Which orbitals give the best lower bound from a few operators: one C–N σ bond and one lone pair of the molecule CC1(N)CC1 with its C2–N bond stretched to 3.60 Å

The molecule C₄H₉N (SMILES CC1(N)CC1, with its heavy atoms numbered from the left), with its C2–N bond stretched from 1.44 to 3.60 Å. We keep 4 electrons in 3 atom-centred combinations of RHF/6-31G orbitals, and freeze the other 36. They are 1 = sp(N), 2 = p(C2→N), 3 = p(N→C2).

Let a_p and b_p remove an up and a down electron from orbital p, and E_pq = a_p†a_q + b_p†b_q. Then H = Σ h_pq E_pq + ½ Σ (pq|rs) (E_pq E_rs − δ_qr E_ps) is defined by these rounded integrals, with h_pq = h_qp and (pq|rs) = (qp|rs) = (rs|pq). Any others are set to zero. That can drop small repulsion integrals, apart from their mean field, which we add to h. With that and the rounding, this H is only a model of the active space. Energies are in millihartree.
h11 = −2057, h22 = −774, h33 = −1688, h12 = −15, h13 = −58, h23 = −64
(11|11) = 761, (11|22) = 170, (11|33) = 565, (22|22) = 585, (22|33) = 190, (33|33) = 581
(13|13) = 69, (23|23) = 5
(11|23) = −4, (22|12) = −2, (22|13) = 15, (22|23) = −21, (33|13) = 18, (33|23) = −4
(13|23) = 2

E₀ is the lowest energy of this finite-basis H for N↑ = 2 up and N↓ = 2 down electrons. Write u_p = a_p†a_p and d_p = b_p†b_p for the occupations. ⟨H⟩ is linear in the moments, the expectation values of normal-ordered products, which make up the reduced density matrices (RDMs). As H is real, we can take the state to be real, so that a product and its adjoint have the same moment. We also average every state over exchanging up and down, so that ⟨d1⟩ = ⟨u1⟩ and so on. Minimizing ⟨H⟩ over all values of the moments that meet a chosen set of necessary conditions is a semidefinite program, and gives a lower bound (the variational 2-RDM method, or bootstrap).

The N-representability conditions that we impose are:
- Sum rules: ⟨(N↑ − 2)X⟩ = ⟨(N↓ − 2)X⟩ = 0, where X is 1, a_p†a_q or b_p†b_q.
- Box bounds: a product of occupations has a moment between 0 and 1, and any other moment is within ±0.5.
- ⟨A†A⟩ ≥ 0 for each single operator A that is a product of one or two creators or annihilators.
- The square O†O has ⟨O†O⟩ ≥ 0 for every real combination O of the operators in a chosen basis, so that their moment matrix ⟨A†B⟩ is positive semidefinite. It has a block for each way of changing N↑ and N↓, up to exchanging them: a†a (with b†b and 1), a†b, aa, ba, a†a†, a†b†, a and a†. Complete blocks give the P (pair), Q (hole pair) and G (particle–hole) conditions. With only two holes, Q alone would already be exact.

This H is small enough to diagonalize, so we do that first. To make a trial state, we take the main kets of the exact lowest state, and optimize and round their amplitudes. This trial state, which we don't normalize, gives an upper bound. In its kets, pq creates the singlet pair a_p†b_q† + a_q†b_p†, and pp creates a_p†b_p†.
ψ = 20|11 23⟩ + 11|11 33⟩ + 6|11 22⟩ − |12 33⟩
Its energy is U ≈ −4289.203. The orbitals hold 2.00, 0.91 and 1.09 electrons. By the gap we mean U minus the lower bound, and by a gain or loss a rise or fall of the lower bound. We also solve with complete blocks beforehand, and use that bound and E₀ to judge our progress and decide when to stop.

We start with an empty basis. The bound is then −4660.

A complete block is the same condition in any orbitals, but a few operators are not, and nor are the box bounds. We add up to 16 operators in these orbitals, and then start again in localized orbitals that span the same space. To set that budget, we made a first run in each set of orbitals, not shown here. Each could go past 16 operators while its gap was still large, but had to stop once it had 28 or more. They added 16 and 14 respectively. We took the smallest number, but at least 16. At each step we look for single operators or small groups that would rule out the current minimizer, and shortlist them, mainly by cheap estimates that use ψ. We try each candidate by solving again, and keep the one that raises the bound most per operator. Those that we show or work through are picked afterwards: the winner, and a sample that favours large gains and violations. Choices are made before rounding, and ties or very near ties are broken arbitrarily. Gains, losses and computed bounds follow from the rounded gaps, so a very small gain or loss shows as zero. Moments, matrix entries, weights and other diagnostics are each rounded from unrounded values, so they can disagree in the last digits, or show as zero when small. Numbers are computed in floating point unless they are called proved. Proved bounds are rounded outwards, and the windows between them come from the printed numbers, as do percentages. By the minimizer we mean the optimal moments, taken near their analytic centre if they aren't unique.

In tables, O combines the new operators, and perhaps some already in the basis, so that its square has a negative average at the minimizer.

Steps 1 to 5, showing only what we keep:
step | gap | add | O | ⟨O†O⟩ | in ψ | gain
1 | 371 | a1†a3, a2†a3, b1†b3 | a1†a3 + b1†b3 + 0.7 a2†a3 | −2.2 | 0.28 | 105
2 | 265.5 | b3†b1 | a1†a3 + 0.6 b3†b1 | −0.42 | 0.16 | 65.7
3 | 199.8 | d1 | a1†a3 + b1†b3 − 0.8 d1 | −0.93 | 0.57 | 44.1
4 | 155.7 | b2a2, b2a3, b3a3 | b2a2 + 0.9 b3a3 − 0.7 b2a3 | −1.9 | 0.01 | 70.7
5 | 85.0 | a2†b2†, a2†b3† | a2†b2† + 0.6 a2†b3† | −0.31 | 0.001 | 54.1

The dual solution is a certificate: it writes ⟨H⟩ as the bound plus nonnegative terms, such as weighted squares. A term's slack is its value in ψ, so the slacks add up to the gap and show where the bound, or ψ, falls short. In a tight certificate, an operator's square can therefore have a large weight only if the operator nearly annihilates ψ. A certificate's split into squares isn't unique, so squares that we quote in different places can come from different splits.

Step 6. The gap is 30.9. We try 33 candidates, and show 9.
Slack in each block or other part of the certificate, leaving out any that rounds to zero: box bounds 19.2, single operators 2.3, a†a 9.3, ba 0.1.
add | O | ⟨O†O⟩ | in ψ | gain
u1 | a1†a3 − 0.7 u1 + 0.6 d1 | −0.13 | 0.008 | 2.0
u2 | b1†b3 − 0.7 u2 | −0.45 | 0.22 | 8.0
u3 | b1†b3 + 0.6 u3 − 0.4 d1 | −0.27 | 0.10 | 4.1
b1†b2 | a2†a3 + b1†b2 − b3†b1 − 0.4 d1 | −0.045 | 0.87 | 0.4
d2 | a1†a3 − 0.7 d2 | −0.45 | 0.22 | 7.1
b1a2 | b2a2 − 0.7 b1a2 | −0.44 | 0.26 | 3.5
b3a2 | b3a3 − 0.9 b3a2 − 0.9 b2a3 | −0.83 | 0.66 | 9.4
a2†b1† | a2†b1† − 0.9 a2†b2† | −0.63 | 0.083 | 6.7
a1†, a2†, a3† | a1† + 0.6 a3† + 0.5 a2† | −0.18 | 0.075 | 2.6
We keep b3a2, which takes a pair from p(C2→N) and p(N→C2). To see why b2a2 and b3a2 go together, note that b2a2|11 22⟩ = b3a2|11 23⟩. These kets have amplitudes 6 and 20 in ψ, so they cancel in b2a2 − 0.3 b3a2. Its square averages to 0.00009 in ψ, against 0.038 for b2a2 alone. The new certificate has b3a2 in the square of b2a2 − 0.26 b3a2 − 0.05 b2a3 + …, with weight 352, and its cross terms with b3a2 supply all of the coefficient 10 of ⟨a2†b3†b2a3⟩ in ⟨H⟩.

Step 7. The gap is 21.53. We try 32 candidates, and show 10.
Slack by part: box bounds 10.0, single operators 2.1, a†a 9.3, ba 0.1.
(a) The minimizer has ⟨d2a1†a2⟩ = 0.5 (0.00 in ψ; coefficient −8 in ⟨H⟩, counting every term with this moment), ⟨u1d2⟩ = 0.44 and ⟨u2d2⟩ = 0.04. For O = b2a2 − 0.7 b2a1,
⟨O†O⟩ = ⟨u2d2⟩ + 0.49⟨u1d2⟩ − 1.4⟨d2a1†a2⟩ = 0.04 + 0.22 − 0.70 = −0.44, against 0.26 in ψ.
Adding b2a1 would constrain ⟨d2a1†a3⟩ and ⟨d2a1†a2⟩, whose box-bound terms have slack 6.0 + 4.0 = 10.0. It gains 4.21.
(b) The minimizer has ⟨d2a1†a3⟩ = 0.5 (0.00 in ψ; coefficient 60 in ⟨H⟩), ⟨u2⟩ = 0.46, ⟨u3⟩ = 0.57 and ⟨u1u3⟩ = 0.54. For O = b1†b3 − 0.7 u2,
⟨O†O⟩ = [⟨u3⟩ − ⟨u1u3⟩] + 0.49⟨u2⟩ − 1.4⟨d2a1†a3⟩ = 0.03 + 0.23 − 0.70 = −0.44, against 0.22 in ψ.
Adding u2 would constrain ⟨d2a1†a3⟩, whose box-bound term has slack 6.0. It gains 8.02.
(c) The minimizer has ⟨u2d3⟩ = 0.44. For O = a1†b2 + a3†b2,
⟨O†O⟩ = [⟨u2⟩ − ⟨u1d2⟩] + [⟨u2⟩ − ⟨u2d3⟩] − 2⟨d2a1†a3⟩ = 0.02 + 0.02 − 1.00 = −0.96, against 0.04 in ψ.
Adding a1†b2 and a3†b2 would constrain ⟨d2a1†a3⟩, whose box-bound term has slack 6.0. They gain 5.76.
Gains from other candidates: b1†b2 → 0.45; d2 → 7.07; b2†b3 → 1.83; b1a3 → 0.39; a1†b2†, a2†b1† and a3†b3† → 11.03; a2†b1† → 6.72; a1†, a2† and a3† → 2.58.
We keep u2, which counts the up electrons in p(C2→N). The new certificate has u2 in the square of a1†a3 + 0.44 b1†b3 + 0.13 b3†b1 − 0.13 u2 + …, with weight 82.

Step 8. The gap is 13.51. We try 31 candidates.
Slack by part: box bounds 4.0, single operators 2.1, a†a 7.3, ba 0.1.
Terms with most slack, taking at most one from each block: the square of a1†a3 + 0.15 b3†b1 + 0.14 b1†b3 − 0.08 d1 + … with weight 468 has 6.4; 8.0(0.5 − ⟨d2a1†a2⟩) has 4.0; the square of a3†b3† with weight 57 has 2.1.
The off-diagonal moments that lower the minimizer's energy most, relative to ψ, are ⟨a1†b1†b3a3⟩ = −0.09 (0.00 in ψ; coefficient 138 in ⟨H⟩), ⟨d3a1†a3⟩ = −0.14 (0.02 in ψ; coefficient 72 in ⟨H⟩), ⟨a1†a2⟩ = 0.07 (−0.01 in ψ; coefficient −60 in ⟨H⟩) and ⟨d2a1†a2⟩ = 0.5 (0.00 in ψ; coefficient −8 in ⟨H⟩).
As a check, we then solve for each operator not yet in block a†a, with these gains: the constant → 1.54; u1 → 1.30; a1†a2 → 0.00; a2†a1 → 0.00; a3†a1 → 0.62; a3†a2 → 1.14; u3 → 1.61; b1†b2 → 3.53; b2†b1 → 2.58; d2 → 0.45; b2†b3 → 0.97; b3†b2 → 0.71; d3 → 1.23.
And for each not yet in block ba: b1a1 → 0.00; b2a1 → 4.34; b3a1 → 0.11; b1a2 → 4.34; b1a3 → 0.11.
And for each not yet in block a†b†: a1†b1† → 0.00; a1†b2† → 3.24; a1†b3† → 0.00; a2†b1† → 3.91; a3†b1† → 0.00; a3†b2† → 0.41; a3†b3† → 2.06.
The best of these is also the best of our candidates. We keep b2a1, which takes a pair from sp(N) and p(C2→N). The new certificate has b2a1 in the square of b2a2 − 0.41 b2a3 + 0.28 b3a3 − 0.09 b2a1, with weight 43, and its cross terms with b2a1 supply all of the coefficient −8 of ⟨d2a1†a2⟩ in ⟨H⟩.

Steps 9 to 11, showing only what we keep:
step | gap | add | O | ⟨O†O⟩ | in ψ | gain
9 | 9.17 | a3†b3† | a3†b3† + 0.4 a2†b3† | −0.069 | 0.0042 | 1.99
10 | 7.18 | a1†b1† | a1†b1† + 0.8 a3†b3† | −0.10 | 0.024 | 3.70
11 | 3.48 | a3†b1† | a3†b1† + 0.9 a3†b3† | −0.16 | 0.030 | 1.97

With 16 operators added, the bound is −4290.714 and the gap is 1.511.

For a proof in whole numbers, we take the conditions that we chose, and leave out operators or split blocks wherever that loses little. We then search for whole numbers near their sum-of-squares certificate for 10⟨H⟩, by lattice reduction and simulated annealing. Each Gram matrix Z below is given by its lower triangle. It is positive semidefinite, since in Gaussian elimination every pivot is positive, and so Σ Z_AB ⟨A†B⟩ ≥ 0.

a1†a3: 3890
b1†b3: 690 135
u2: −500 −88 65
a2†a3: 340 61 −44 30
b3†b1: 103 19 −13 9 3
Pivots: 3890, 13, 0.70, 0.08, 0.14

b2a2: 4386
b3a3: 437 389
b3a2: −821 −152 267
b2a3: −656 −187 50 237
b2a1: −40 31 0 −6 4
Pivots: 4386, 345, 99, 0.06, 0.07

a3†b1†: 3808
a1†b1†: −407 3454
a2†b2†: 0 0 2229
a3†b3†: −47 587 −387 2090
a2†b3†: −21 0 1137 339 730
Pivots: 3808, 3410, 2229, 1923, 0.20

Sum rules: (N↑ − 2)(−15296 + 6809 u1 + 600 a1†a2 + 1600 a1†a3 − 3409 u2 − 160 a2†a3 + 7139 u3 + 4161 d1 + 814 b1†b3 − 765 d2 − 160 b2†b3 + 3331 d3)
Subtract the averages of all these from 10⟨H⟩. For example, these coefficients of 10⟨H⟩ split as follows:
⟨a1†a3⟩: −2320 = 908 (a†b†) − 3228 (sum rules)
⟨a2†a3⟩: −2560 = −88 (a†a) − 2952 (a†b†) + 480 (sum rules)
⟨u1a2†a3⟩: −160 = −160 (sum rules)
⟨d1a2†a3⟩: −160 = −160 (sum rules)
⟨d2a2†a3⟩: −840 = −2954 (ba) + 2274 (a†b†) − 160 (sum rules)
⟨a2†b3†b2a3⟩: 100 = 100 (ba)
The remainder is −42903 − 5⟨u1d1⟩, which by the box bounds is at least −42908.
So E₀ ≥ −42908/10. The computed bound was −4290.714, so this shorter proof gives up 0.086.

With the trial state, we have proved −4290.800 ≤ E₀ ≤ −4289.203, a window of 1.597. Our earlier diagonalization gave E₀ ≈ −4289.552, so the lower bound is off by 1.248 and the upper by 0.349.

Now take localized orbitals. In terms of the first set of orbitals χ, they are:
1 = sp(N) ≈ χ1
2 = σ(C2–N) ≈ 0.58χ2 + 0.81χ3
3 = σ*(C2–N) ≈ 0.81χ2 − 0.58χ3
The integrals are rounded afresh, so E₀ may change a little:
h11 = −2058, h22 = −1439, h33 = −1023, h12 = −54, h13 = 25, h23 = 413
(11|11) = 761, (11|22) = 426, (11|33) = 309, (22|22) = 392, (22|33) = 357, (33|33) = 441
(12|12) = 44, (13|13) = 25, (23|23) = 172
(11|12) = −2, (11|13) = −2, (11|23) = −189, (22|12) = 15, (22|13) = −12, (22|23) = −68, (33|12) = 10, (33|13) = −9, (33|23) = 61
(12|13) = −33

As before, we first diagonalize H, solve with complete blocks, and make a trial state:
ψ = 200|11 22⟩ − 80|11 33⟩ + 26|11 23⟩ − 5|12 33⟩ − 5|13 22⟩ − 3|22 33⟩
Its energy is U ≈ −4293.683, and its correlation energy, counted from its first ket, is 69. The orbitals hold 2.00, 1.70 and 0.30 electrons.

With the same starting basis, the bound is −5557.

Steps 1 to 6, showing only what we keep:
step | gap | add | O | ⟨O†O⟩ | in ψ | gain
1 | 1263 | b2a2, b3a2, b2a3, b3a3 | b3a2 + b2a3 + b3a3 + 0.6 b2a2 | −4.4 | 0.18 | 785
2 | 478 | b1a1 | b3a2 + b2a3 − 0.7 b1a1 | −0.91 | 0.54 | 86
3 | 392 | a1†b2†, a1†b3† | a1†b2† − a1†b3† | −0.57 | 0 | 121
4 | 271.4 | a2†b1† | a1†b3† − a2†b1† | −0.91 | 0 | 108.4
5 | 163.0 | a3†b1† | a1†b3† + a3†b1† | −0.88 | 0.002 | 25.5
6 | 137.5 | b3a1 | b3a1 − 0.7 b3a2 − 0.7 b3a3 | −1.2 | 0.16 | 19.3

Step 7. The gap is 118.2. We try 22 candidates, and show 8.
Slack by part: box bounds 94, single operators 4, ba 20.
Terms with most slack: 68(0.5 − ⟨d1a1†a2⟩) has 33; 43(0.5 + ⟨a1†b1†b2a2⟩) has 22.
(a) The minimizer has ⟨a1†a2⟩ = 0.5 (0.01 in ψ; coefficient −216 in ⟨H⟩), ⟨u1⟩ = 0.90, ⟨u2⟩ = 0.94, ⟨u3⟩ = 0.16, ⟨u1d3⟩ = 0.10, ⟨u2d3⟩ = 0.10 and ⟨d3a1†a2⟩ = 0.02. For O = a1†b3† + a2†b3†,
⟨O†O⟩ = [1 − ⟨u1⟩ − ⟨u3⟩ + ⟨u1d3⟩] + [1 − ⟨u2⟩ − ⟨u3⟩ + ⟨u2d3⟩] + 2[⟨d3a1†a2⟩ − ⟨a1†a2⟩] = 0.04 + 0.00 − 0.96 = −0.92, against 0.009 in ψ.
Adding a2†b3† would constrain ⟨a1†a2⟩ and ⟨d2a1†a3⟩, whose box-bound terms have slack 14 + 11 = 25. It gains 38.3.
(b) The minimizer has ⟨a1†b1†b2a2⟩ = −0.5 (0.01 in ψ; coefficient 88 in ⟨H⟩) and ⟨u1u2⟩ = 0.84. For O = a2†a1 + b1†b2,
⟨O†O⟩ = [⟨u1⟩ − ⟨u1u2⟩] + [⟨u2⟩ − ⟨u1u2⟩] + 2⟨a1†b1†b2a2⟩ = 0.06 + 0.10 − 1.00 = −0.84, against 0.16 in ψ.
Adding a2†a1 and b1†b2 would constrain ⟨a1†b1†b2a2⟩, whose box-bound term has slack 22. They gain 17.1.
Gains from other candidates: a1†a2 and u3 → 19.7; a2†a1, u2 and b1†b2 → 33.0; a1†b1, a1†b2 and a2†b1 → 72.6; a1†b2 and a2†b1 → 21.0; a3†b2† → 38.3; a1† and a2† → 23.3.
We keep a2†b3†, which puts a pair into σ(C2–N) and σ*(C2–N).

Step 8. The gap is 79.9. We try 22 candidates, and show 10.
Terms with most slack: 68(0.5 − ⟨d1a1†a2⟩) has 33; 40(0.5 + ⟨a1†b1†b2a2⟩) has 20; the square of b2a3 + 0.96 b3a2 − 0.74 b3a3 − 0.72 b2a2 + … with weight 61 has 18.
(a) The minimizer has ⟨d1a1†a3⟩ = 0.25 (−0.02 in ψ; coefficient −8 in ⟨H⟩), ⟨u1d1⟩ = 0.80, ⟨u1d3⟩ = 0.10 and ⟨a1†b3†b1a3⟩ = −0.03. For O = b3a1 + b1a3 − 0.6 b1a1,
⟨O†O⟩ = 2⟨u1d3⟩ + 0.36⟨u1d1⟩ + 2⟨a1†b3†b1a3⟩ − 2.4⟨d1a1†a3⟩ = 0.200 + 0.288 − 0.060 − 0.600 = −0.172, against 0.70 in ψ.
Adding b1a3 gains 1.7.
(b) The minimizer has ⟨d1a1†a2⟩ = 0.5 (0.01 in ψ; coefficient −8 in ⟨H⟩), ⟨u1⟩ = 0.90, ⟨u2⟩ = 0.93, ⟨u1d2⟩ = 0.90 and ⟨a1†a2⟩ = 0.07. For O = a1†b1† − 0.9 a1†b2†,
⟨O†O⟩ = [1 − 2⟨u1⟩ + ⟨u1d1⟩] + 0.81[1 − ⟨u1⟩ − ⟨u2⟩ + ⟨u1d2⟩] − 1.8[⟨d1a1†a2⟩ − ⟨a1†a2⟩] = 0.00 + 0.06 − 0.77 = −0.71, against 0.001 in ψ.
Adding a1†b1† would constrain ⟨d1a1†a2⟩, whose box-bound term has slack 33. It gains 29.6.
(c) The minimizer has ⟨d2a1†a2⟩ = −0.42 (0.00 in ψ; coefficient 60 in ⟨H⟩) and ⟨u2d2⟩ = 0.87. For O = a2†b2† + 0.9 a1†b2†,
⟨O†O⟩ = [1 − 2⟨u2⟩ + ⟨u2d2⟩] + 0.81[1 − ⟨u1⟩ − ⟨u2⟩ + ⟨u1d2⟩] + 1.8[⟨d2a1†a2⟩ − ⟨a1†a2⟩] = 0.01 + 0.06 − 0.88 = −0.81, against 0.12 in ψ.
Adding a2†b2† gains 32.9.
Gains from other candidates: u1 and b1†b2 → 11.7; a1†a2 and d1 → 11.7; a1†a2 and b2†b1 → 15.6; a1†b1 and a2†b1 → 30.9; a1†b1, a2†b1 and a2†b2 → 31.8; a3†b2† → 1.5; a3†b3† → 4.6.
We keep a2†b2†, which puts a pair into σ(C2–N). The new certificate has a2†b2† in the square of a2†b2† + 0.93 a2†b3† + 0.84 a1†b2† + 0.65 a2†b1† + …, with weight 23, and its cross terms with a2†b2† supply −68 of the coefficient −216 of ⟨a1†a2⟩ in ⟨H⟩.

Step 9. The gap is 47.0. We try 22 candidates, and show 13.
Slack by part: box bounds 18.7, single operators 0.1, ba 22.6, a†b† 5.6.
(a) The minimizer has ⟨u2a1†a3⟩ = 0.23 (−0.02 in ψ; coefficient −48 in ⟨H⟩), ⟨u3a1†a2⟩ = 0.092 (0.01 in ψ; coefficient 40 in ⟨H⟩), ⟨u1u2⟩ = 0.83, ⟨u1u3⟩ = 0.10, ⟨u2u3⟩ = 0.08 and ⟨u1a2†a3⟩ = 0.07. For O = a3a2 − 0.7 a3a1 + 0.3 a2a1,
⟨O†O⟩ = ⟨u2u3⟩ + 0.49⟨u1u3⟩ + 0.09⟨u1u2⟩ − 1.4⟨u3a1†a2⟩ − 0.6⟨u2a1†a3⟩ − 0.42⟨u1a2†a3⟩ = 0.080 + 0.049 + 0.075 − 0.129 − 0.138 − 0.029 = −0.092, against 0.12 in ψ.
Adding a2a1, a3a1 and a3a2 gains 2.2.
(b) The minimizer has ⟨d2a1†a2⟩ = 0.057 (0.00 in ψ; coefficient 60 in ⟨H⟩), ⟨u2⟩ = 0.904, ⟨u1d2⟩ = 0.872 and ⟨u2d2⟩ = 0.854. For O = a1†b2 + 0.9 a2†b2,
⟨O†O⟩ = [⟨u2⟩ − ⟨u1d2⟩] + 0.81[⟨u2⟩ − ⟨u2d2⟩] − 1.8⟨d2a1†a2⟩ = 0.032 + 0.041 − 0.103 = −0.030, against 0.0071 in ψ.
Adding a1†b2 and a2†b2 gains 0.1.
(c) The minimizer has ⟨a1†b1†b2a2⟩ = −0.5 (0.01 in ψ; coefficient 88 in ⟨H⟩), ⟨u1⟩ = 0.92 and ⟨u1d1⟩ = 0.85. For O = a1†b1† + a2†b2†,
⟨O†O⟩ = [1 − 2⟨u1⟩ + ⟨u1d1⟩] + [1 − 2⟨u2⟩ + ⟨u2d2⟩] + 2⟨a1†b1†b2a2⟩ = 0.01 + 0.05 − 1.00 = −0.94, against 0.14 in ψ.
Adding a1†b1† gains 35.2.
Gains from other candidates: a1†a2 and b2†b1 → 14.6; a1†a3, a2†a3 and b3†b2 → 1.7; a2†a1 and b1†b2 → 14.6; a2†a3 and b3†b2 → 0.8; a1†b2 and a2†b1 → 17.2; a2†b3 and a3†b2 → 2.4; b2a1 → 1.7; a3†b2† → 1.0; a3†b3† → 9.2; a1†, a2† and a3† → 2.2.
We keep a1†b1†, which puts a pair into sp(N). Since a1†b1† puts an electron into the nearly full sp(N), it nearly annihilates ψ, and its square averages to only 0.0002 there. The new certificate has a1†b1† in the square of a1†b1† − 0.24 a2†b3† + 0.1 a2†b2† + 0.03 a3†b1† + …, with weight 385, and its cross terms with a1†b1† supply 75 of the coefficient 88 of ⟨a1†b1†b2a2⟩ in ⟨H⟩.

Step 10. The gap is 11.82. We try 20 candidates, and show 10.
(a) The minimizer has ⟨u2⟩ = 0.90 (0.85 in ψ), ⟨a2†b2†b3a3⟩ = −0.37 (−0.33 in ψ; coefficient 344 in ⟨H⟩), ⟨u3⟩ = 0.23, ⟨u2d2⟩ = 0.81 and ⟨u3d3⟩ = 0.17. For O = a2†b2† + 0.4 a3†b3†,
⟨O†O⟩ = [1 − 2⟨u2⟩ + ⟨u2d2⟩] + 0.16[1 − 2⟨u3⟩ + ⟨u3d3⟩] + 0.8⟨a2†b2†b3a3⟩ = 0.010 + 0.114 − 0.296 = −0.172, against 0 in ψ.
Adding a3†b3† gains 11.66.
(b) The minimizer has ⟨u1⟩ = 0.871 (1.00 in ψ), ⟨d1a2†a3⟩ = 0.205 (0.07 in ψ; coefficient −756 in ⟨H⟩), ⟨u1d2⟩ = 0.849 and ⟨u1d3⟩ = 0.15. For O = a2†b1 + 0.3 a3†b1,
⟨O†O⟩ = [⟨u1⟩ − ⟨u1d2⟩] + 0.09[⟨u1⟩ − ⟨u1d3⟩] − 0.6⟨d1a2†a3⟩ = 0.022 + 0.065 − 0.123 = −0.036, against 0.19 in ψ.
Adding a2†b1 and a3†b1 gains 0.27.
(c) The minimizer has ⟨u2u3⟩ = 0.13 (0.00 in ψ), ⟨a2†a3⟩ = 0.14 and ⟨d2a2†a3⟩ = 0.15. For O = a2†a3 + 0.5 b3†b2 − 0.2 u2,
⟨O†O⟩ = [⟨u3⟩ − ⟨u2u3⟩] + 0.25[⟨u2⟩ − ⟨u2u3⟩] + 0.04⟨u2⟩ + ⟨a2†b2†b3a3⟩ − 0.4⟨a2†a3⟩ − 0.2⟨d2a2†a3⟩ = 0.100 + 0.193 + 0.036 − 0.370 − 0.056 − 0.030 = −0.127, against 0.013 in ψ.
Adding u2, a2†a3 and b3†b2 gains 4.74.
Gains from other candidates: u1, a2†a3 and b2†b3 → 0.34; u1, a3†a2 and b2†b3 → 5.14; a2†a3, b1†b2 and b3†b2 → 3.12; a2†b3 and a3†b2 → 7.30; b2a1 and b1a2 → 0.26; b1a2 → 0.11; a3†b2† → 7.36.
We keep a3†b3†, which puts a pair into σ*(C2–N). Note that a2†b2†|11 33⟩ = a3†b3†|11 22⟩. These kets have amplitudes −80 and 200 in ψ, so they cancel in a2†b2† + 0.4 a3†b3†. Its square averages to 0 in ψ, against 0.13 for a2†b2† alone. The new certificate has a3†b3† in the square of a2†b2† + 0.46 a3†b3† + 0.45 a2†b3† + 0.16 a1†b1† + …, with weight 301, and its cross terms with a3†b3† supply 276 of the coefficient 344 of ⟨a2†b2†b3a3⟩ in ⟨H⟩.

With 14 operators added, the bound is −4293.847 and the gap is 0.164. We stop here, because little is left to gain in this way.

The sum-of-squares certificate for the conditions that we chose, rounded to rational numbers and verified in exact arithmetic, proves E₀ ≥ −4293.847. These are some of its main squares:
weight | operator | slack
688 | a1†b1† − 0.1 a2†b3† + 0.06 a2†b2† + 0.03 a3†b3† + … | 0.024
342 | a1†b2† + 0.12 a2†b2† − 0.07 a3†b1† − 0.04 a1†b3† + … | 0.003
270 | b3a2 + 0.89 b3a3 + 0.64 b2a3 + 0.14 b2a2 + … | 0.128
Note that a1†b2†|12 33⟩ = −a2†b2†|11 33⟩. These kets have amplitudes −5 and −80 in ψ, so they cancel in a1†b2† + 0.062 a2†b2†. Its square averages to less than 0.0000001 in ψ, against 0.00052 for a1†b2† alone.

With the trial state, we have proved −4293.847 ≤ E₀ ≤ −4293.682, a window of 0.165, or 0.24% of ψ's correlation energy. Our earlier diagonalization gave E₀ ≈ −4293.693, so the lower bound is off by 0.154 and the upper by 0.011.

Each set of orbitals has its own trial state, and complete blocks would leave them gaps of 0.349 and 0.011. So to compare them, we give how far each gap is above that:
operators added, at most | atom-centred orbitals | localized orbitals
0 | 371 | 1263
3 | 265.2 | 1263
6 | 155.4 | 392
10 | 30.6 | 118.2
13 | 8.82 | 11.81
16 | 1.162 | 0.153
The search in localized orbitals stopped at 14 operators, so its column can't improve beyond that.